Raising a lower bound a few operators at a time: two S–H σ bonds of the sulfonium ion with its S–H2, S–H3 and S–H4 bonds stretched to 1.80 Å

The sulfonium ion (H₃S⁺, SMILES [SH3+]), with its S–H2, S–H3 and S–H4 bonds stretched from 1.36 to 1.80 Å. We keep 4 electrons in 4 localized RHF/6-31G* orbitals, and freeze the other 14. Filled in the mean field: 1 = σ(S–H2), 2 = σ(S–H4). Empty: 3 = σ*(S–H2), 4 = σ*(S–H4).

Let a_p and b_p remove an up and a down electron from orbital p, and E_pq = a_p†a_q + b_p†b_q. Then H = Σ h_pq E_pq + ½ Σ (pq|rs) (E_pq E_rs − δ_qr E_ps) is defined by these rounded integrals, with h_pq = h_qp and (pq|rs) = (qp|rs) = (rs|pq). Any others are set to zero. That can drop small repulsion integrals, apart from their mean field, which we add to h. With that and the rounding, this H is only a model of the active space. Energies are in millihartree.
h11 = −1955, h22 = −1955, h33 = −1518, h44 = −1518, h12 = −84, h13 = −120, h14 = −30, h23 = −30, h24 = −120, h34 = −15
(11|11) = 497, (11|22) = 328, (11|33) = 468, (11|44) = 295, (22|22) = 497, (22|33) = 295, (22|44) = 468, (33|33) = 514, (33|44) = 268, (44|44) = 514
(12|12) = 15, (13|13) = 141, (14|14) = 10, (23|23) = 10, (24|24) = 141, (34|34) = 7
(11|12) = 14, (11|13) = −9, (11|14) = 6, (11|23) = 13, (11|24) = 71, (11|34) = 5, (22|12) = 14, (22|13) = 71, (22|14) = 13, (22|23) = 6, (22|24) = −9, (22|34) = 5, (33|12) = 6, (33|13) = −83, (33|14) = 2, (33|23) = 12, (33|24) = 59, (33|34) = 2, (44|12) = 6, (44|13) = 59, (44|14) = 12, (44|23) = 2, (44|24) = −83, (44|34) = 2
(12|13) = 3, (12|14) = 11, (12|23) = 11, (12|24) = 3, (12|34) = 9, (13|14) = 2, (13|23) = −5, (13|24) = 31, (13|34) = −2, (14|23) = 9, (14|24) = −5, (14|34) = 8, (23|24) = 2, (23|34) = 8, (24|34) = −2

E₀ is the lowest energy of this finite-basis H for 4 electrons with total spin 0. ⟨H⟩ is linear in the moments γ_pq = ⟨E_pq⟩ and Γ(pq|rs) = ⟨E_pq E_rs⟩ − δ_qr γ_ps, the spin-free one- and two-electron reduced density matrices (RDMs). As H is real, we can take the state to be real, with γ_pq = γ_qp and Γ(pq|rs) = Γ(rs|pq) = Γ(qp|sr). Minimizing ⟨H⟩ over all values of the moments that meet a chosen set of necessary conditions is a semidefinite program, and gives a lower bound (the variational 2-RDM method, or bootstrap).

Our operators are the excitations E_pq, the triplet excitations M_pq = √6 b_p†a_q, the singlet pairs S_pq = b_q a_p + b_p a_q, the triplet pairs T_pq = √6 a_q a_p, the hole pairs S† and T†, and c_p = √2 a_p and c†. The square roots only clear fractions. Averaging a state over all directions of its spin leaves γ and Γ unchanged, so we always do so, for trial states too. Then γ and Γ determine the averages of our operators' products. Normal ordering gives
⟨E_pq†E_rs⟩ = δ_pr γ_qs + Γ(qp|rs)
⟨M_pq†M_rs⟩ = 3δ_pr γ_qs − Γ(qp|rs) − 2Γ(qs|rp)
⟨S_pq†S_rs⟩ = Γ(pr|qs) + Γ(ps|qr)
⟨T_pq†T_rs⟩ = Γ(pr|qs) − Γ(ps|qr)
For holes, add 2δ_pq w_rs + 2δ_rs w_pq − δ_ps w_rq − δ_rq w_ps to each Γ(pq|rs), where w = δ − γ.

The N-representability conditions that we impose are:
- Sum rules, two for the number of electrons and one for the total spin: R = Σ γ_pp − 4, R_pq = Σ_r Γ(pq|rr) − 3γ_pq and V_pq = Σ_r Γ(pr|rq) are zero.
- Box bounds: 0 ≤ γ_pp ≤ 2, 0 ≤ Γ(pp|qq) ≤ 4, and any other γ is within ±1 and Γ within ±2.
- ⟨A†A⟩ ≥ 0 for each single operator A above.
- The square O†O has ⟨O†O⟩ ≥ 0 for every real combination O of the operators in a chosen basis, so that their moment matrix ⟨A†B⟩ is positive semidefinite. It has a block for each type of operator, and the constant 1 counts as type E. Complete blocks give the P (S, T), Q (S†, T†) and G (E, M) conditions.

This H is small enough to diagonalize, so we do that first. To make a trial state, we take the main kets of the exact lowest state, and optimize and round their amplitudes. This trial state, which we don't normalize, gives an upper bound. In its kets, pq creates the singlet pair a_p†b_q† + a_q†b_p†, and pp creates a_p†b_p†.
ψ = 100|11 22⟩ − 18|11 44⟩ − 18|22 33⟩ − 3|11 24⟩ + 3|12 34⟩ − 3|13 22⟩ + 3|33 44⟩ − 2|12 33⟩ − 2|12 44⟩
Its energy is U ≈ −5598.169, and its correlation energy, counted from its first ket, is 54. The orbitals hold 1.93, 1.93, 0.07 and 0.07 electrons. By the gap we mean U minus the lower bound, and by a gain or loss a rise or fall of the lower bound. We also solve with complete blocks beforehand, and use that bound and E₀ to judge our progress and decide when to stop.

We start with these operators in the basis:
Complete blocks: T, T†
The bound is then −9080.

At each step we look for single operators or small groups that would rule out the current minimizer, and shortlist them, mainly by cheap estimates that use ψ. We try each candidate by solving again, and keep the one that raises the bound most per operator. Those that we show or work through are picked afterwards: the winner, and a sample that favours large gains and violations. Choices are made before rounding, and ties or very near ties are broken arbitrarily. Gains, losses and computed bounds follow from the rounded gaps, so a very small gain or loss shows as zero. Moments, matrix entries, weights and other diagnostics are each rounded from unrounded values, so they can disagree in the last digits, or show as zero when small. Numbers are computed in floating point unless they are called proved. Proved bounds are rounded outwards, and the windows between them come from the printed numbers, as do percentages. By the minimizer we mean the optimal moments, taken near their analytic centre if they aren't unique.

The dual solution is a certificate: it writes ⟨H⟩ as the bound plus nonnegative terms, such as weighted squares. A term's slack is its value in ψ, so the slacks add up to the gap and show where the bound, or ψ, falls short. In a tight certificate, an operator's square can therefore have a large weight only if the operator nearly annihilates ψ. A certificate's split into squares isn't unique, so squares that we quote in different places can come from different splits.

Step 1. The gap is 3482. We try 22 candidates, and show 13.
Slack in each block or other part of the certificate, leaving out any that rounds to zero: box bounds 3441, single operators 35, T 3, T† 3.
(a) The minimizer has Γ(13|33) = 2 (0.01 in ψ; coefficient −166 in ⟨H⟩, counting every term with this moment), Γ(11|33) = 0, Γ(13|31) = 0 and Γ(33|33) = 0. For O = S13 − S33,
⟨O†O⟩ = [Γ(11|33) + Γ(13|31)] + 2Γ(33|33) − 4Γ(13|33) = 0.00 + 0.00 − 8.00 = −8.00, against 0.09 in ψ.
Adding S13 and S33 would constrain Γ(13|33), whose box-bound term has slack 383. They gain 584.
(b) The minimizer has Γ(14|44) = −2 (0.00 in ψ; coefficient 24 in ⟨H⟩) and Γ(12|34) = −2 (0.00 in ψ; coefficient 18 in ⟨H⟩). For A = M14, B = M23 and C = M44,
⟨A†A⟩ = 3γ44 − 2Γ(11|44) − Γ(14|41) = 0
⟨A†B⟩ = −2Γ(12|34) − Γ(14|32) = 6, ⟨B†B⟩ = 3γ33 − 2Γ(22|33) − Γ(23|32) = 0
⟨A†C⟩ = −3Γ(14|44) = 6, ⟨B†C⟩ = −Γ(23|44) − 2Γ(24|43) = −6, ⟨C†C⟩ = 3γ44 − 3Γ(44|44) = 0
So O = A − B − C has ⟨O†O⟩ = −36, against less than 0.1 in ψ.
Adding M14, M23 and M44 would constrain Γ(14|32), Γ(12|34), Γ(23|44), Γ(24|43) and Γ(14|44), whose box-bound terms have slack 41 + 31 + 19 + 17 + 12 = 120. They gain 144.
Gains from other candidates: E13 and E33 → 537; E24, E42 and E44 → 735; E24 and E44 → 537; M13 and M33 → 556; M14, M23 and M33 → 144; M21 and M23 → 364; M24 and M44 → 556; S24 and S44 → 584; S12† and S14† → 364; S12† and S23† → 364; S24† and S44† → 460.
We keep S13 and S33. Since S33 takes an electron from the nearly empty σ*(S–H2), it nearly annihilates ψ, and its square averages to only 0.13 there. The new certificate has S33 in the square of S13 − 0.71 S33, with weight 105.

In tables, O combines the new operators, and perhaps some already in the basis, so that its square has a negative average at the minimizer.

Step 2. The gap is 2898. We try 23 candidates, and show 8.
The off-diagonal moments that lower the minimizer's energy most, relative to ψ, are Γ(24|44) = 2 (0.01 in ψ; coefficient −166 in ⟨H⟩), Γ(11|24) = −2 (−0.09 in ψ; coefficient 142 in ⟨H⟩), Γ(13|22) = −2 (−0.09 in ψ; coefficient 142 in ⟨H⟩) and Γ(24|33) = −2 (0.00 in ψ; coefficient 118 in ⟨H⟩).
The minimizer has Γ(11|24) = −2 (−0.09 in ψ; coefficient 142 in ⟨H⟩), Γ(12|41) = −2 (0.04 in ψ; coefficient 22 in ⟨H⟩), γ22 = 2, γ24 = 0, γ44 = 0, Γ(11|22) = 3.89, Γ(11|44) = 0, Γ(12|21) = −1.95 and Γ(14|41) = 0. For O = M12 − M14,
⟨O†O⟩ = [3γ22 − 2Γ(11|22) − Γ(12|21)] + [3γ44 − 2Γ(11|44) − Γ(14|41)] − 2[3γ24 − 2Γ(11|24) − Γ(12|41)] = 0.17 + 0.00 − 12.00 = −11.83, against 0.2 in ψ.
Adding M12 and M14 would constrain Γ(12|41) and Γ(11|24), whose box-bound terms have slack 154 + 117 = 271. They gain 363.
Other candidates:
add | O | ⟨O†O⟩ | in ψ | gain
E24, E44 | E24 − E44 | −4.0 | 0.18 | 509
M24, M44 | M24 + M44 | −12 | 0.1 | 550
S11 | S13 − 0.6 S11 | −3.4 | 1.5 | 528
S14 | S13 + S14 | −8.0 | 0.07 | 28
S23 | S13 − S23 | −7.9 | 0.06 | 76
S24, S34 | S13 + S24 − S34 | −24 | <0.1 | 220
S24†, S44† | S24† − 0.6 S44† | −3.4 | 1.3 | 466
We keep S11, which takes a singlet pair from σ(S–H2). To see why S33 and S11 go together, note that S33|22 33⟩ = S11|11 22⟩. These kets have amplitudes −18 and 100 in ψ, so they cancel in S33 + 0.18 S11. Its square averages to 0.0032 in ψ, against 0.13 for S33 alone. The new certificate has S11 in the square of S13 − 0.93 S33 − 0.33 S11, with weight 116, and its cross terms with S11 supply all of the coefficient 141 of Γ(13|13) in ⟨H⟩.

Step 3. The gap is 2370. We try 22 candidates, and show 6.
Terms with most slack, taking at most one from each block: 194(2 − Γ(24|44)) has 387; 141(2 + Γ(24|24)) has 233; 75(2 + Γ(12|41)) has 153.
The minimizer has Γ(24|44) = 2 (0.01 in ψ; coefficient −166 in ⟨H⟩), γ44 = 0, Γ(22|44) = 0, Γ(24|42) = 0 and Γ(44|44) = 0. For O = M24 + M44,
⟨O†O⟩ = [3γ44 − 2Γ(22|44) − Γ(24|42)] + [3γ44 − 3Γ(44|44)] − 6Γ(24|44) = 0.00 + 0.00 − 12.00 = −12.00, against 0.1 in ψ.
Adding M24 and M44 would constrain Γ(24|44), whose box-bound term has slack 387. They gain 574.
Other candidates:
add | O | ⟨O†O⟩ | in ψ | gain
E24, E44 | E24 − E44 | −4.0 | 0.18 | 518
S14 | S13 + S14 | −8.0 | 0.07 | 52
S34, S44 | S13 − S34 + S44 | −24 | 0.2 | 162
S12†, S14† | S12† + S14† | −7.9 | 0.07 | 359
S24†, S44† | S24† − 0.6 S44† | −3.4 | 1.3 | 461
We keep M24 and M44. The new certificate has M24 in the square of M24 + M44, with weight 50.

Step 4. The gap is 1796. We try 26 candidates, and show 10.
Slack by part: box bounds 1700, single operators 14, M 7, S 18, T 29, T† 28.
(a) The minimizer has Γ(22|24) = 2 (−0.05 in ψ; coefficient −18 in ⟨H⟩), γ22 = 1.75, γ24 = −0.42, γ44 = 0.23, Γ(22|22) = 1.52, Γ(22|44) = 0.00 and Γ(24|42) = 0.00. For O = M22 + M24,
⟨O†O⟩ = [3γ22 − 3Γ(22|22)] + [3γ44 − 2Γ(22|44) − Γ(24|42)] + 2[3γ24 − 3Γ(22|24)] = 0.69 + 0.69 − 14.52 = −13.14, against 0.3 in ψ.
Adding M22 would constrain Γ(22|24), whose box-bound term has slack 312. It gains 311.
(b) The minimizer has Γ(23|44) = 2 (0.00 in ψ; coefficient 4 in ⟨H⟩), Γ(24|43) = 2 (0.00 in ψ; coefficient −4 in ⟨H⟩), Γ(33|44) = 0.23 and Γ(34|43) = 0.23. For O = M34 + 0.9 M24,
⟨O†O⟩ = [3γ44 − 2Γ(33|44) − Γ(34|43)] + 0.81[3γ44 − 2Γ(22|44) − Γ(24|42)] − 1.8[2Γ(23|44) + Γ(24|43)] = 0.00 + 0.56 − 10.80 = −10.24, against 0.3 in ψ.
Adding M34 would constrain Γ(23|44), Γ(24|43) and Γ(34|44), whose box-bound terms have slack 19 + 18 + 10 = 47. It gains 68.
Gains from other candidates: M13, M14 and M23 → 415; M14 and M23 → 210; M31 → 96; M33 → 20; M43 → 27; S24 → 147; S22† and S24† → 316; S22† and S44† → 203.
We keep M22, which flips the spin in σ(S–H4).

Step 5. The gap is 1485. We try 25 candidates, and show 12.
Terms with most slack: 141(2 + Γ(24|24)) has 233; 68(2 + Γ(13|42)) has 139.
(a) The minimizer has Γ(23|42) = −2 (0.00 in ψ; coefficient 4 in ⟨H⟩), Γ(22|34) = −2 (0.00 in ψ; coefficient 10 in ⟨H⟩), γ22 = 1.63, γ44 = 0.37, Γ(22|22) = 1.33, Γ(33|44) = 0.44 and Γ(34|43) = 0.23. For O = M34 − 0.9 M22,
⟨O†O⟩ = [3γ44 − 2Γ(33|44) − Γ(34|43)] + 0.81[3γ22 − 3Γ(22|22)] + 1.8[Γ(22|34) + 2Γ(23|42)] = 0.00 + 0.73 − 10.80 = −10.07, against 0.2 in ψ.
Adding M34 would constrain Γ(24|43), Γ(34|44), Γ(23|42) and Γ(22|34), whose box-bound terms have slack 36 + 8 + 6 + 6 = 56. It gains 67.
(b) The minimizer has Γ(12|34) = −2 (0.00 in ψ; coefficient 18 in ⟨H⟩) and Γ(11|34) = −2 (0.00 in ψ; coefficient 10 in ⟨H⟩). For A = M14, B = M23 and C = M13,
⟨A†A⟩ = 3γ44 − 2Γ(11|44) − Γ(14|41) = 0
⟨A†B⟩ = −2Γ(12|34) − Γ(14|32) = 6, ⟨B†B⟩ = 3γ33 − 2Γ(22|33) − Γ(23|32) = 0.22
⟨A†C⟩ = 3γ34 − 2Γ(11|34) − Γ(13|41) = 6, ⟨B†C⟩ = −2Γ(12|33) − Γ(13|32) = −5.91, ⟨C†C⟩ = 3γ33 − 2Γ(11|33) − Γ(13|31) = 1.11
So O = A − B − 0.9C has ⟨O†O⟩ = −32, against 0.2 in ψ.
Adding M13, M14 and M23 would constrain Γ(13|42), Γ(13|22), Γ(12|33), Γ(12|44) and 12 more, whose box-bound terms have slack 139 + 57 + 52 + 52 + 198 = 498. They gain 472, and separately they gain 149, 113 and 84.
(c) The minimizer has Γ(14|34) = −2 (0.00 in ψ; coefficient 16 in ⟨H⟩), Γ(12|32) = −2 (0.00 in ψ; coefficient 22 in ⟨H⟩), Γ(24|24) = −2 (−0.35 in ψ; coefficient 141 in ⟨H⟩), Γ(11|33) = 0.01, Γ(13|31) = 0.00 and Γ(44|44) = 0. For O = S13 + S44 + 0.8 S22,
⟨O†O⟩ = [Γ(11|33) + Γ(13|31)] + 2Γ(44|44) + 1.28Γ(22|22) + 4Γ(14|34) + 3.2Γ(12|32) + 3.2Γ(24|24) = 0.01 + 0.00 + 1.70 − 8.00 − 6.40 − 6.40 = −19.09, against 1.5 in ψ.
Adding S22 and S44 would constrain Γ(24|24), Γ(12|32), Γ(14|34), Γ(12|12) and 3 more, whose box-bound terms have slack 233 + 44 + 32 + 30 + 54 = 393. They gain 385, and separately they gain 73 and 66.
Gains from other candidates: M13 → 149; M23 → 84; M31 → 126; M43 → 28; S12 → 58; S14 → 47; S22 → 73; S22, S24 and S44 → 543; S24 → 148.
We keep S22 and S44. Note that S44|11 44⟩ = S22|11 22⟩. These kets have amplitudes −18 and 100 in ψ, so they cancel in S44 + 0.18 S22. Its square averages to 0.0032 in ψ, against 0.13 for S44 alone. The new certificate has S22 in the square of S44 + 0.37 S22 + 0.16 S13 + 0.11 S11 + …, with weight 95, and its cross terms with S22 supply all of the coefficient 141 of Γ(24|24) in ⟨H⟩.

Step 6. The gap is 1100. We try 25 candidates, and show 6.
Terms with most slack: 67(2 + Γ(13|42)) has 135; 66(2 + Γ(13|24)) has 129; 30(2 + Γ(13|22)) has 57.
Off the diagonal, the energy is lowered most by Γ(11|24) = −2 (−0.09 in ψ; coefficient 142 in ⟨H⟩), Γ(13|22) = −2 (−0.09 in ψ; coefficient 142 in ⟨H⟩) and Γ(13|42) = −2 (0.02 in ψ; coefficient 62 in ⟨H⟩).
The minimizer has Γ(14|42) = 1.96 (−0.01 in ψ; coefficient −10 in ⟨H⟩), Γ(12|44) = 2 (0.01 in ψ; coefficient 12 in ⟨H⟩), γ22 = 1.82, γ44 = 0.18, Γ(11|22) = 3.44, Γ(12|21) = −1.48 and Γ(44|44) = 0.12. For O = M12 + M44,
⟨O†O⟩ = [3γ22 − 2Γ(11|22) − Γ(12|21)] + [3γ44 − 3Γ(44|44)] − 2[Γ(12|44) + 2Γ(14|42)] = 0.06 + 0.18 − 11.84 = −11.60, against 0.2 in ψ.
Adding M12 would constrain Γ(12|44) and Γ(12|42), whose box-bound terms have slack 52 + 12 = 64. It gains 61.
Other candidates:
add | O | ⟨O†O⟩ | in ψ | gain
E13, E24 | E13 + E24 | −3.6 | 0.18 | 136
M13 | M13 − M24 | −11 | 0.3 | 200
M21 | M21 + M44 | −12 | 0.2 | 89
S24 | S13 + S24 | −8.0 | 0.01 | 158
S14†, S23† | S14† + S23† | −7.6 | 0.09 | 144
We keep M13, which moves an electron from σ*(S–H2) to σ(S–H2) and flips its spin.

Step 7. The gap is 900. We try 24 candidates, and show 13.
Slack by part: box bounds 779, single operators 12, M 10, S 47, T 26, T† 26.
(a) The minimizer has Γ(34|44) = 2 (0.00 in ψ; coefficient 4 in ⟨H⟩) and Γ(23|44) = 1.96 (0.00 in ψ; coefficient 4 in ⟨H⟩). For A = M34, B = M24 and C = M44,
⟨A†A⟩ = 3γ44 − 2Γ(33|44) − Γ(34|43) = 0.18
⟨A†B⟩ = −2Γ(23|44) − Γ(24|43) = −5.93, ⟨B†B⟩ = 3γ44 − 2Γ(22|44) − Γ(24|42) = 2.28
⟨A†C⟩ = −3Γ(34|44) = −6, ⟨B†C⟩ = −3Γ(24|44) = −2.14, ⟨C†C⟩ = 3γ44 − 3Γ(44|44) = 2.12
So O = A + 0.7B + 0.7C has ⟨O†O⟩ = −16, against 0.3 in ψ.
Adding M34 would constrain Γ(24|43), Γ(23|42), Γ(34|44) and Γ(13|43), whose box-bound terms have slack 36 + 10 + 10 + 8 = 64. It gains 72.
(b) The minimizer has Γ(14|32) = −2 (0.00 in ψ; coefficient 18 in ⟨H⟩), Γ(12|34) = −1.99 (0.00 in ψ; coefficient 18 in ⟨H⟩), Γ(11|33) = 0.01, Γ(13|31) = −0.01, Γ(22|44) = 0.01 and Γ(24|42) = −0.01. For O = S13 + S24,
⟨O†O⟩ = [Γ(11|33) + Γ(13|31)] + [Γ(22|44) + Γ(24|42)] + 2[Γ(12|34) + Γ(14|32)] = 0.00 + 0.00 − 7.98 = −7.98, against 0.01 in ψ.
Adding S24 would constrain Γ(14|32), Γ(12|14) and Γ(23|43), whose box-bound terms have slack 72 + 44 + 32 = 148. It gains 202.
(c) The minimizer has Γ(14|23) = −1.80 (−0.06 in ψ; coefficient 18 in ⟨H⟩), Γ(13|24) = −2 (−0.06 in ψ; coefficient 62 in ⟨H⟩), γ22 = 1.24 and γ33 = 0.76. For O = M13 − 0.9 M42,
⟨O†O⟩ = [3γ33 − 2Γ(11|33) − Γ(13|31)] + 0.81[3γ22 − 2Γ(22|44) − Γ(24|42)] + 1.8[Γ(13|24) + 2Γ(14|23)] = 2.27 + 3.01 − 10.08 = −4.80, against 4.6 in ψ.
Adding M42 would constrain Γ(13|24), whose box-bound term has slack 155. It gains 114.
Gains from other candidates: M12 → 92; M14 and M23 → 323; M14, M23 and M32 → 498; M14, M23 and M41 → 496; M14 and M32 → 356; M31 → 119; M33 → 35; M43 → 70; S14 → 62; S13† and S24† → 71.
We keep S24, which takes a singlet pair from σ(S–H4) and σ*(S–H4). Since S24 takes an electron from the nearly empty σ*(S–H4), it nearly annihilates ψ, and its square averages to only 0.0058 there. The new certificate has S24 in the square of S24 − 0.29 S44 − 0.09 S22 + 0.03 S11 + …, with weight 200, and its cross terms with S24 supply all of the coefficient 22 of Γ(12|14) in ⟨H⟩.

Step 8. The gap is 698. We try 23 candidates, and show 8.
Terms with most slack: 61(2 + Γ(13|24)) has 118; 30(2 + Γ(11|24)) has 57; 26(2 − Γ(12|33)) has 52.
(a) The minimizer has Γ(12|44) = 2 (0.01 in ψ; coefficient 12 in ⟨H⟩), Γ(14|42) = 1.91 (−0.01 in ψ; coefficient −10 in ⟨H⟩), Γ(11|44) = 0.32, Γ(14|41) = −0.15, Γ(22|44) = 0.01 and Γ(24|42) = −0.01. For O = S14 − S24,
⟨O†O⟩ = [Γ(11|44) + Γ(14|41)] + [Γ(22|44) + Γ(24|42)] − 2[Γ(12|44) + Γ(14|42)] = 0.17 + 0.00 − 7.82 = −7.65, against 0.06 in ψ.
Adding S14 would constrain Γ(12|44), Γ(14|44), Γ(12|42), Γ(11|14) and 2 more, whose box-bound terms have slack 52 + 14 + 12 + 10 + 18 = 106. It gains 114.
(b) The minimizer has Γ(14|44) = −2 (0.00 in ψ; coefficient 24 in ⟨H⟩) and Γ(24|43) = 1.99 (0.00 in ψ; coefficient −4 in ⟨H⟩). For A = M14, B = M44 and C = M32,
⟨A†A⟩ = 3γ44 − 2Γ(11|44) − Γ(14|41) = 0.01
⟨A†B⟩ = −3Γ(14|44) = 6, ⟨B†B⟩ = 3γ44 − 3Γ(44|44) = 0.00
⟨A†C⟩ = −2Γ(13|24) − Γ(14|23) = 6, ⟨B†C⟩ = −Γ(23|44) − 2Γ(24|43) = −5.98, ⟨C†C⟩ = 3γ22 − 2Γ(22|33) − Γ(23|32) = 5.00
So O = A − B − 0.8C has ⟨O†O⟩ = −28, against 3.3 in ψ.
Adding M14 and M32 would constrain Γ(13|24), Γ(12|44), Γ(23|44), Γ(14|23) and 7 more, whose box-bound terms have slack 118 + 52 + 48 + 37 + 105 = 360. They gain 366, and separately they gain 134 and 87.
Gains from other candidates: M11 → 48; M14 → 134; M14, M23 and M32 → 448; M23 → 141; M31 → 90; S12† and S34† → 122.
We keep M14 and M32.

Step 9. The gap is 332. We try 22 candidates, and show 13.
(a) The minimizer has Γ(12|33) = 2 (0.01 in ψ; coefficient 12 in ⟨H⟩), γ22 = 1.80, γ33 = 0.20, Γ(12|21) = −1.43 and Γ(33|33) = 0.14. For O = E12 − E33,
⟨O†O⟩ = [γ22 + Γ(12|21)] + [γ33 + Γ(33|33)] − 2Γ(12|33) = 0.37 + 0.34 − 4.00 = −3.29, against 0.18 in ψ.
Adding E12 and E33 would constrain Γ(12|33), whose box-bound term has slack 52. They gain 42.
(b) The minimizer has Γ(23|42) = −2 (0.00 in ψ; coefficient 4 in ⟨H⟩), Γ(22|34) = −1.88 (0.00 in ψ; coefficient 10 in ⟨H⟩), Γ(22|33) = 0.34, Γ(22|44) = 0.05, Γ(23|32) = −0.12 and Γ(24|42) = −0.05. For O = S23 + S24,
⟨O†O⟩ = [Γ(22|33) + Γ(23|32)] + [Γ(22|44) + Γ(24|42)] + 2[Γ(22|34) + Γ(23|42)] = 0.22 + 0.00 − 7.76 = −7.54, against 0.07 in ψ.
Adding S23 would constrain Γ(12|33), Γ(23|42), Γ(12|13) and Γ(24|34), whose box-bound terms have slack 52 + 20 + 12 + 8 = 92. It gains 98.
(c) The minimizer has Γ(23|42) = −2 (0.00 in ψ; coefficient 4 in ⟨H⟩) and Γ(14|33) = 1.98 (0.00 in ψ; coefficient 4 in ⟨H⟩). For A = M43, B = M13 and C = M22,
⟨A†A⟩ = 3γ33 − 2Γ(33|44) − Γ(34|43) = 0.42
⟨A†B⟩ = −Γ(13|34) − 2Γ(14|33) = −5.95, ⟨B†B⟩ = 3γ33 − 2Γ(11|33) − Γ(13|31) = 0.55
⟨A†C⟩ = −Γ(22|34) − 2Γ(23|42) = 5.88, ⟨B†C⟩ = −2Γ(12|23) − Γ(13|22) = 0.49, ⟨C†C⟩ = 3γ22 − 3Γ(22|22) = 0.59
So O = A + 0.7B − 0.7C has ⟨O†O⟩ = −16, against 0.3 in ψ.
Adding M43 would constrain Γ(23|42), Γ(13|34) and Γ(24|34), whose box-bound terms have slack 20 + 18 + 8 = 46. It gains 50.
Gains from other candidates: E21 and E33 → 42; M11 → 81; M11, M33 and M41 → 115; M12 → 87; M21 → 15; M23 → 82; M33 → 81; M42 → 35; S12† and S14† → 46; S13† and S23† → 48.
We keep S23, which takes a singlet pair from σ(S–H4) and σ*(S–H2). The new certificate has S23 in the square of S23 − 0.36 S13 − 0.16 S22 + 0.14 S24 + …, with weight 18, and its cross terms with S23 supply 5.0 of the coefficient 10 of Γ(22|34) in ⟨H⟩.

Step 10. The gap is 233.5. We try 22 candidates, and show 7.
Terms with most slack: 30(2 + Γ(11|24)) has 57; the square of S44 + 0.58 S22 + 0.55 S33 − 0.48 S24 + … with weight 38 has 36; 10(2 − Γ(14|24)) has 20.
add | O | ⟨O†O⟩ | in ψ | gain
E11, E24 | E24 + 0.5 E11 | −1.0 | 0.94 | 36.9
M11 | M11 − M14 | −12 | <0.1 | 69.4
M12 | M12 − M24 | −11 | 0.4 | 78.6
M33 | M14 + M33 | −12 | <0.1 | 69.4
M33, M41 | M24 + M33 + 0.8 M41 | −26 | 3.6 | 105.4
S34 | S13 − S34 | −7.8 | 0.01 | 76.4
S12†, S14† | S12† + S14† | −6.8 | 0.07 | 44.8
We keep M12, which moves an electron from σ(S–H4) to σ(S–H2) and flips its spin.

Step 11. The gap is 154.9. We try 22 candidates, and show 8.
Slack by part: box bounds 60, single operators 5, M 33, S 39, T 9, T† 9.
Terms with most slack: the square of S44 + 0.79 S33 + 0.57 S22 + 0.46 S11 + … with weight 31 has 30; 12(2 − Γ(14|33)) has 24; the square of M14 + 0.56 M12 − 0.4 M32 − 0.22 M44 + … with weight 30 has 23.
Off the diagonal, the energy is lowered most by Γ(11|24) = −0.46 (−0.09 in ψ; coefficient 142 in ⟨H⟩), Γ(13|22) = −0.44 (−0.09 in ψ; coefficient 142 in ⟨H⟩), Γ(13|24) = −0.54 (−0.06 in ψ; coefficient 62 in ⟨H⟩) and Γ(24|24) = −0.54 (−0.35 in ψ; coefficient 141 in ⟨H⟩).
add | O | ⟨O†O⟩ | in ψ | gain
E14, E33 | E14 − 0.9 E33 | −3.3 | 0.11 | 23.0
M11 | M11 − M14 | −11 | <0.1 | 28.5
M31 | M14 − 0.7 M31 | −5.5 | 2.8 | 9.9
M33 | M14 + M33 | −11 | <0.1 | 28.5
M41 | M24 + 0.7 M41 | −5.4 | 2.8 | 34.8
S12 | S44 − 0.8 S12 | −4.8 | 1.2 | 24.0
S34 | S13 − S34 | −7.8 | 0.01 | 31.9
S11†, S14† | S11† + S14† | −7.5 | 0.19 | 22.7
We keep M41, which moves an electron from σ(S–H2) to σ*(S–H4) and flips its spin.

Step 12. The gap is 120.1. We try 22 candidates, and show 10.
add | O | ⟨O†O⟩ | in ψ | gain
E14, E33 | E14 − 0.9 E33 | −3.3 | 0.11 | 22.9
E31, E34 | E34 − 0.7 E31 | −1.8 | 1.0 | 16.6
M11 | M11 − M14 | −11 | <0.1 | 28.6
M33 | M14 + M33 | −11 | <0.1 | 28.6
S14 | S14 − S33 | −7.7 | 0.20 | 32.5
S34 | S13 − S34 | −7.8 | 0.01 | 26.4
S11†, S14† | S11† + S14† | −7.4 | 0.19 | 22.2
S11†, S14†, S33† | S14† + 0.7 S11† − 0.4 S33† | −7.3 | 1.1 | 29.2
S13†, S34† | S13† − 0.8 S34† | −5.1 | 1.2 | 22.0
S14†, S33† | S14† − 0.7 S33† | −3.9 | 2.0 | 7.0
We keep S14, which takes a singlet pair from σ(S–H2) and σ*(S–H4).

If a square averages to −v at the minimizer, forcing it up to zero should raise the bound by about kv²/2, where k is its stiffness. A new operator often gains more than that, since it allows other squares too. One extra solve gives the stiffness of every square: 1/k = gᵀ(∇²Φ)⁻¹g, where g is the gradient of that average with respect to the independent moments, and Φ = −μ Σ log det is the interior-point solver's barrier, summed over the blocks and scalar inequalities, at the central path's point with μ = gap/200. These estimates can be a poor guide, so we leave them out at steps where box bounds account for much of the gap.

Step 13. The gap is 87.6. We try 22 candidates, and show 9.
Slack by part: single operators 4, M 38, S 30, T 8, T† 8.
Terms with most slack: the square of M14 + 0.94 M12 − 0.47 M44 − 0.43 M32 + … with weight 25 has 24; the square of S44 + 0.97 S33 − 0.56 S13 + 0.46 S11 + … with weight 42 has 22; the square of T14 − 0.79 T23 + 0.49 T34 − 0.31 T24 + … with weight 11 has 7.
(a) The minimizer has Γ(12|12) = −0.56 (0.00 in ψ; coefficient 15 in ⟨H⟩), γ11 = 1.75, γ22 = 1.83, Γ(11|22) = 3.35 and Γ(12|21) = −1.46. For O = M21 − 0.9 M12,
⟨O†O⟩ = [3γ11 − 2Γ(11|22) − Γ(12|21)] + 0.81[3γ22 − 2Γ(11|22) − Γ(12|21)] + 5.4Γ(12|12) = 0.01 + 0.20 − 3.02 = −2.81, against 0.34 in ψ.
Adding M21 would give the enlarged matrix the lowest eigenvalue −2.0, whose eigenvector's square has stiffness 3.3, which suggests a gain of 6.6. It gains 17.6.
(b) The minimizer has Γ(22|22) = 1.67 (1.92 in ψ), Γ(24|24) = −0.52 (−0.35 in ψ; coefficient 141 in ⟨H⟩), γ22 = 1.835, γ44 = 0.21 and Γ(44|44) = 0.18. For O = S22† + 0.3 S44†,
⟨O†O⟩ = [4 − 4γ22 + 2Γ(22|22)] + 0.09[4 − 4γ44 + 2Γ(44|44)] + 1.2Γ(24|24) = 0.00 + 0.32 − 0.62 = −0.30, against 0.057 in ψ.
Adding S22† and S44† would give eigenvalue −0.28 and stiffness 370, so we expect 15. They gain 8.9.
Gains from other candidates: E14 and E33 → 5.0; M11 → 9.5; M31 → 1.4; M33 → 9.5; M34 → 1.4; S34 → 9.3; S11†, S14† and S22† → 7.8.
We keep M21, which moves an electron from σ(S–H2) to σ(S–H4) and flips its spin.

Step 14. The gap is 70.0. We try 22 candidates, and show 11.
(a) The minimizer has Γ(13|24) = −0.54 (−0.06 in ψ; coefficient 62 in ⟨H⟩), Γ(13|42) = −0.18 (0.02 in ψ; coefficient 62 in ⟨H⟩), Γ(24|24) = −0.55 (−0.35 in ψ; coefficient 141 in ⟨H⟩), γ22 = 1.82, γ33 = 0.20, γ44 = 0.19, Γ(13|31) = −0.01 and Γ(24|42) = −0.02. For O = E13 + E24 + 0.5 E42,
⟨O†O⟩ = [γ33 + Γ(13|31)] + [γ44 + Γ(24|42)] + 0.25[γ22 + Γ(24|42)] + 2Γ(13|42) + Γ(13|24) + Γ(24|24) = 0.19 + 0.17 + 0.45 − 0.36 − 0.54 − 0.55 = −0.64, against 0.26 in ψ.
Adding E13, E24 and E42 would give eigenvalue −0.29 and stiffness 280, so we expect 12. They gain 12.3.
(b) The minimizer has γ24 = −0.166 (−0.04 in ψ; coefficient −240 in ⟨H⟩), γ44 = 0.190, Γ(22|22) = 1.67, Γ(22|24) = −0.076 and Γ(22|44) = 0.029. For O = M24 + 0.6 M22 − 0.3 M42,
⟨O†O⟩ = [3γ44 − 2Γ(22|44) − Γ(24|42)] + 0.36[3γ22 − 3Γ(22|22)] + 0.09[3γ22 − 2Γ(22|44) − Γ(24|42)] + 1.2[3γ24 − 3Γ(22|24)] + 1.8Γ(24|24) + 1.08Γ(22|24) = 0.53 + 0.16 + 0.49 − 0.32 − 0.99 − 0.08 = −0.21, against 0.077 in ψ.
Adding M42 would give eigenvalue −0.28 and stiffness 82, so we expect 3.2. It gains 7.1.
(c) The minimizer has γ13 = −0.151 (−0.04 in ψ; coefficient −240 in ⟨H⟩), Γ(11|11) = 1.70 (1.92 in ψ), γ11 = 1.796, Γ(11|13) = −0.021 and Γ(11|33) = 0.02. For O = S13† − 0.7 S11†,
⟨O†O⟩ = [2 − γ11 − γ33 + Γ(11|33) + Γ(13|31)] + 0.49[4 − 4γ11 + 2Γ(11|11)] − 1.4[2Γ(11|13) − 2γ13] = 0.01 + 0.11 − 0.36 = −0.24, against 0.095 in ψ.
Adding S11† and S13† would give eigenvalue −0.17 and stiffness 200, so we expect 2.9. They gain 3.4.
Gains from other candidates: E13, E42 and E43 → 1.7; M11 → 3.8; M23 → 5.4; M33 → 3.8; M43 → 5.9; S34 → 3.1; S13† and S34† → 2.2; S22† and S44† → 6.9.
We keep M42, which moves an electron from σ(S–H4) to σ*(S–H4) and flips its spin. Note that M24|11 44⟩ = −M42|11 22⟩. These kets have amplitudes −18 and 100 in ψ, so they cancel in M24 − 0.18 M42. Its square averages to 0.0079 in ψ, against 0.19 for M24 alone. The new certificate has M42 in the square of M24 − 0.8 M44 − 0.45 M21 − 0.31 M42 + …, with weight 25, and its cross terms with M42 supply 47 of the coefficient 141 of Γ(24|24) in ⟨H⟩.

Step 15. The gap is 62.9. We try 22 candidates, and show 10.
(a) The minimizer has Γ(13|42) = −0.21 (0.02 in ψ; coefficient 62 in ⟨H⟩) and Γ(13|22) = −0.58 (−0.09 in ψ; coefficient 142 in ⟨H⟩). For A = S14, B = S23, C = S12 and D = S11,
⟨A†A⟩ = Γ(11|44) + Γ(14|41) = 0.084
⟨A†B⟩ = Γ(12|43) + Γ(13|42) = −0.102, ⟨B†B⟩ = Γ(22|33) + Γ(23|32) = 0.27
⟨A†C⟩ = Γ(11|24) + Γ(12|41) = −0.18, ⟨B†C⟩ = Γ(12|23) + Γ(13|22) = −0.53, ⟨C†C⟩ = Γ(11|22) + Γ(12|21) = 1.85
⟨A†D⟩ = 2Γ(11|14) = −0.36, ⟨B†D⟩ = 2Γ(12|13) = −0.09, ⟨C†D⟩ = 2Γ(11|12) = 0.10, ⟨D†D⟩ = 2Γ(11|11) = 3.39
So O = A + 0.7B + 0.3C + 0.1D has ⟨O†O⟩ = −0.14, against 0.23 in ψ.
Adding S12 would give eigenvalue −0.11 and stiffness 310, so we expect 1.9. It gains 2.4.
(b) The minimizer has Γ(13|34) = 0.22 (0.00 in ψ; coefficient −4 in ⟨H⟩), Γ(14|33) = 0.26 (0.00 in ψ; coefficient 4 in ⟨H⟩), Γ(33|33) = 0.16 (0.06 in ψ), γ33 = 0.22, γ44 = 0.15, Γ(11|44) = 0.19 and Γ(14|41) = −0.11. For O = M14 + M33,
⟨O†O⟩ = [3γ44 − 2Γ(11|44) − Γ(14|41)] + [3γ33 − 3Γ(33|33)] − 2[2Γ(13|34) + Γ(14|33)] = 0.18 + 0.18 − 1.40 = −1.04, against 0.03 in ψ.
Adding M33 would give eigenvalue −0.70 and stiffness 6.7, so we expect 1.6. It gains 5.2.
(c) The minimizer has Γ(13|22) = −0.58 (−0.09 in ψ; coefficient 142 in ⟨H⟩). For A = M21 and B = M23,
⟨A†A⟩ = 3γ11 − 2Γ(11|22) − Γ(12|21) = 0.05
⟨A†B⟩ = 3γ13 − Γ(12|23) − 2Γ(13|22) = 0.53, ⟨B†B⟩ = 3γ33 − 2Γ(22|33) − Γ(23|32) = 0
So O = A − B has ⟨O†O⟩ = −1.0, against 0.19 in ψ.
Adding M23 would give eigenvalue −0.58 and stiffness 75, so we expect 13. It gains 8.6.
Gains from other candidates: E13, E24 and E31 → 14.4; M11 → 5.2; M34 → 5.3; M43 → 7.4; S11† and S13† → 5.9; S11†, S13† and S33† → 16.5; S11† and S14† → 0.6.
We keep M23, which moves an electron from σ*(S–H2) to σ(S–H4) and flips its spin.

Step 16. The gap is 54.3. We try 22 candidates, and show 9.
Slack by part: M 25, S 15, T 7, T† 7.
Off the diagonal, the energy is lowered most by Γ(13|24) = −0.62 (−0.06 in ψ; coefficient 62 in ⟨H⟩), Γ(13|22) = −0.32 (−0.09 in ψ; coefficient 142 in ⟨H⟩), Γ(13|13) = −0.54 (−0.35 in ψ; coefficient 141 in ⟨H⟩) and Γ(11|24) = −0.25 (−0.09 in ψ; coefficient 142 in ⟨H⟩).
add | lowest eigenvector of the enlarged matrix | eigenvalue −v | eigenvector's square in ψ | k | kv²/2 | gain
E13, E24, E31 | 0.7 E24 + 0.6 E13 + 0.4 E31 | −0.28 | 0.15 | 400 | 16 | 12.6
E13, E43 | 0.7 E43 − 0.7 E13 | −0.19 | 0.069 | 48 | 0.9 | 0.9
M11 | 0.7 M14 − 0.7 M11 − 0.1 M13 + 0.1 M41 + … | −1.0 | 0.13 | 6.3 | 3.2 | 6.5
M31 | 0.7 M13 + 0.4 M14 − 0.3 M44 − 0.2 M31 + … | −0.15 | 0.10 | 83 | 0.9 | 5.1
M33 | 0.7 M33 + 0.7 M14 + 0.1 M41 − 0.1 M32 + … | −1.1 | 0.15 | 5.3 | 3.2 | 6.5
M34 | 0.6 M34 − 0.5 M14 − 0.5 M12 + 0.3 M13 + … | −0.26 | 0.21 | 1.7 | 0.1 | 7.6
M43 | 0.7 M43 + 0.6 M13 − 0.2 M21 − 0.2 M44 + … | −0.73 | 0.19 | 0.59 | 0.2 | 6.4
S34 | 0.7 S13 − 0.7 S34 − 0.2 S14 − 0.07 S23 + … | −0.66 | 0.020 | 8.5 | 1.9 | 5.2
S11†, S33† | S11† + 0.3 S33† | −0.15 | 0.039 | 420 | 4.7 | 5.3
We keep M34, which moves an electron from σ*(S–H4) to σ*(S–H2) and flips its spin.

Steps 17 to 20, showing only what we keep:
step | gap | add | O | ⟨O†O⟩ | in ψ | gain
17 | 46.7 | E13, E24, E31, E42 | E13 + E24 + 0.5 E31 + 0.5 E42 | −1.4 | 0.35 | 18.2
18 | 28.51 | M31 | M13 + 0.8 M24 − 0.3 M31 − 0.3 M42 | −0.34 | 0.16 | 5.89
19 | 22.62 | M11 | M14 − 0.9 M11 | −1.7 | 0.03 | 3.37
20 | 19.25 | E11, E22, E33, E44 | E11 − E22 + 0.6 E33 − 0.6 E44 | −0.33 | 0.041 | 14.46

With 30 operators added, the bound is −5602.96 and the gap is 4.79. We stop here to keep the program small.

To judge what completing one block would gain, we can add up kv²/2 over the negative eigenvectors that it would have at the last minimizer:
block | lowest eigenvalue | Σ kv²/2 | gain
E | −0.031 | 0.72 | 1.74
M | −0.011 | 0.01 | 0.10
S | −0.0080 | 0.16 | 0.27
S† | −0.13 | 2.1 | 1.44
Completing every block, which gives all of P, Q and G, would leave a gap of 1.589. Adding the T1 and T2 conditions as well, ⟨O†O + OO†⟩ ≥ 0 for every cubic O, would leave 0.443.

A cheaper search takes the candidate with the highest score per operator at each step, without trying the others. Let −v be the lowest eigenvalue that the candidate's block would have at the minimizer, and s the average in ψ of that eigenvector's square. To offset the factors √6, we divide the violations in blocks M, T and T† by 3 before comparing them. From the same start, each score picks up to 13 operators, and stops sooner if it finds no candidate that fits. These are its picks, and the gap after each:
By the violation v: S11, S14, S24 and S33 → 3067; S13 → 2119; S23 → 1852; S44 → 1203; S22 → 590; S34 → 435; S12 → 110.0; S11† and S22† → 91.5; S13† → 79.1.
By the relative violation v/(v + s): S13 and S24 → 3410; S34 → 3314; S14 → 2938; S23 → 2402; S33 → 2066; S44 → 1716; S12 → 869; S11 → 500; S22 → 110.0; M12 and M21 → 91.5; M14 → 73.1.
By their product v²/(v + s): S11†, S13†, S23† and S33† → 2460; S14† → 2250; S24† → 2032; S22† → 1623; S12† → 1434; S44† → 681; S34† → 192.1; S33 and S44 → 186.0; S13 → 126.4.
The search above left 233.5 after 13 operators.

For a proof in whole numbers, we take the conditions that we chose, and leave out operators or split blocks wherever that loses little. We then search for whole numbers near their sum-of-squares certificate for 100⟨H⟩, by lattice reduction and simulated annealing, having found nothing good enough for 4⟨H⟩, 10⟨H⟩, 20⟨H⟩ or 40⟨H⟩. Each Gram matrix Z below is given by its lower triangle. It is positive semidefinite, since in Gaussian elimination every pivot is positive, and so Σ Z_AB ⟨A†B⟩ ≥ 0.

E24: 13323
E13: 2602 13170
E22: −4014 4480 4637
E11: 4473 −4015 −4613 4616
E44: −4732 3727 4587 −4606 4608
E33: 3721 −4678 −4564 4526 −4493 4503
E42: 2651 1215 −507 619 −684 441 566
E31: 1222 2596 615 −503 435 −668 373 551
Pivots: 13323, 12662, 1239, 0.03, 2.5, 1.9, 0.03, 0.007

M13: 6800
M24: −517 6782
M11: −1540 −196 1760
M22: −1269 −475 694 1564
M44: −1070 1029 558 372 959
M14: 103 −9 −208 26 −105 785
M23: −33 148 170 −71 139 693 777
M21: −186 −619 509 −211 55 −274 −81 401
M12: −621 −178 −306 414 −43 −82 −272 −216 398
M31: −1222 −189 266 238 150 −9 6 54 124 232
M42: −190 −1211 86 114 −139 8 −12 122 52 86 229
M41: −58 159 10 8 27 −76 −73 2 20 3 −28 12
M32: 161 −55 −28 −19 −31 −69 −72 16 3 −28 2 5 11
Pivots: 6800, 6743, 1397, 1175, 544, 746, 9.0, 3.8, 1.5, 0.03, 0.01, 0.03, 0.001

S13: 8517
S24: 1947 8303
S33: −1366 400 2198
S44: 400 −1376 175 2142
S23: −1046 475 438 −100 225
S14: 409 −992 −100 483 −134 210
S11: 9 169 394 136 57 3 84
S22: 166 0 142 383 3 66 51 82
Pivots: 8517, 7858, 1914, 1777, 8.6, 3.0, 0.04, 0.04

T24†: 3276
T13†: 349 3198
T23†: 448 697 200
T14†: 703 426 172 193
Pivots: 3276, 3161, 5.4, 0.53

Sum rules: −129777 R + 22644 R11 + 1654 R12 + 1636 R13 + 400 R14 + 22368 R22 + 616 R23 + 3476 R24 + 17411 R33 − 246 R34 + 18375 R44 + 2702 V11 + 2364 V12 − 2080 V13 − 400 V14 + 2373 V22 + 32 V23 + 1600 V24 − 610 V33 + 646 V34 + 1310 V44
Subtract the averages of all these from 100⟨H⟩. For example, these coefficients of 100⟨H⟩ split as follows:
γ13: −24000 = −9366 (E) − 9726 (M) − 4908 (sum rules)
γ24: −24000 = −9396 (E) − 4176 (M) − 10428 (sum rules)
Γ(11|24): 14200 = 10184 (E) + 540 (M) + 3476 (sum rules)
Γ(12|21): 1500 = −3575 (M) + 5075 (sum rules)
Γ(13|13): 14100 = 5192 (E) + 7332 (M) + 1576 (S)
Γ(13|22): 14200 = 10190 (E) + 2374 (M) + 1636 (sum rules)
Γ(13|24): 6200 = 4874 (E) + 1326 (M)
Γ(24|24): 14100 = 5302 (E) + 7266 (M) + 1532 (S)
The remainder is −560310 + 42Γ(11|33) + 2Γ(12|24) + 2Γ(12|31) − 2Γ(13|14) + 2Γ(13|23) + 2Γ(14|24) + 70Γ(22|44) − 2Γ(23|24), which by the box bounds is at least −560334.
So E₀ ≥ −560334/100. The computed bound was −5602.96, so this shorter proof gives up 0.38.

With the trial state, we have proved −5603.34 ≤ E₀ ≤ −5598.16, a window of 5.18, or 10% of ψ's correlation energy. Our earlier diagonalization gave E₀ ≈ −5598.61, so the lower bound is off by 4.73 and the upper by 0.45.